A dodecomino in the magnetic field B = 1.5

· ■ · · ·
· ■ ■ ■ ■
· ■ ■ ■ ·
■ ■ ■ ■ ·

These unit squares have the origin at the picture's lower left corner. Bound the lowest eigenvalue λ₁ of the continuum (−i∇ − A)², with curl A = B and hard walls.

Bounds, including that on |A|, are rounded outwards (lower ones down, upper ones up). Percentages come from the printed bounds.

The flux is 1.5×12/2π = 2.86 quanta. Take A = B(−0.6y + 1.1, 0.4x − 0.8).

hull corner | A/B | squared
(0, 0) | (1.1, −0.8) | 1.85
(4, 0) | (1.1, 0.8) | 1.85
(5, 2) | (−0.1, 1.2) | 1.45
(5, 3) | (−0.7, 1.2) | 1.93
(2, 4) | (−1.3, 0) | 1.69
(1, 4) | (−1.3, −0.4) | 1.85
(0, 1) | (0.5, −0.8) | 0.89

So |A| ≤ 1.39B, and by the triangle inequality no √λₙ moves faster than 1.39 per unit of B. If the bound so carried for level n exceeds Ritz value n − 1, Lehmann–Goerisch restores tight lower bounds below n. Each step thus spends at least one level. At B = 0, where Lehmann–Goerisch starts the chain from Liu's bound on a higher level, 2.1289 ≤ λ₁ ≤ 2.1291. Each row carries one bound to the next field, checks it against the Ritz value below it, and encloses λ₁ there.

at the old B | new B | carried bound | Ritz | λ₁
λ₁₉ ≥ 26.95 | 0.06 | (√26.95 − 0.0834)² ≥ 26.09 | λ₁₈ ≤ 25.96 | 2.129 to 2.130
λ₁₈ ≥ 25.76 | 0.1 | (√25.76 − 0.0556)² ≥ 25.19 | λ₁₇ ≤ 25.10 | 2.130 to 2.131
λ₁₇ ≥ 24.92 | 0.32 | (√24.92 − 0.3058)² ≥ 21.96 | λ₁₆ ≤ 21.82 | 2.144 to 2.145
λ₁₆ ≥ 21.63 | 0.34 | (√21.63 − 0.0278)² ≥ 21.37 | λ₁₅ ≤ 21.19 | 2.146 to 2.147
λ₁₅ ≥ 21.13 | 0.49 | (√21.13 − 0.2085)² ≥ 19.25 | λ₁₄ ≤ 19.11 | 2.164 to 2.165
λ₁₂ ≥ 18.77 | 0.67 | (√18.77 − 0.2502)² ≥ 16.66 | λ₁₁ ≤ 16.60 | 2.194 to 2.196
λ₁₁ ≥ 16.55 | 0.82 | (√16.55 − 0.2085)² ≥ 14.89 | λ₁₀ ≤ 14.83 | 2.227 to 2.228
λ₁₀ ≥ 14.76 | 0.87 | (√14.76 − 0.0695)² ≥ 14.23 | λ₉ ≤ 14.16 | 2.239 to 2.240
λ₉ ≥ 14.08 | 1 | (√14.08 − 0.1807)² ≥ 12.75 | λ₈ ≤ 12.65 | 2.275 to 2.276
λ₈ ≥ 12.60 | 1.08 | (√12.60 − 0.1112)² ≥ 11.82 | λ₇ ≤ 11.70 | 2.299 to 2.300
λ₇ ≥ 11.63 | 1.17 | (√11.63 − 0.1251)² ≥ 10.79 | λ₆ ≤ 10.67 | 2.328 to 2.329
λ₆ ≥ 10.59 | 1.25 | (√10.59 − 0.1112)² ≥ 9.878 | λ₅ ≤ 9.753 | 2.356 to 2.357
λ₅ ≥ 9.684 | 1.5 | (√9.684 − 0.3475)² ≥ 7.641 | λ₄ ≤ 7.051 | 2.45371 to 2.45382

After 13 steps with 1426 quintic functions (3.1 s), 2.45371 ≤ λ₁ ≤ 2.45382, a width of 0.034% of the magnetic shift, which is about 2.45382 − 2.1289 = 0.32492. Also 4.319 ≤ λ₂ ≤ 4.321 and 6.719 ≤ λ₃ ≤ 6.725. The Landau bound λ₁ ≥ B reaches 61% of λ₁, and the diamagnetic bound, which is the field-free 2.1289, reaches 87%. Uncertified, the field-free state has the position covariance C ≈ [0.314, 0.008; 0.008, 0.308], so its shift B² det C/tr C ≈ 0.350 in the best linear gauge is 1.08 times the true one.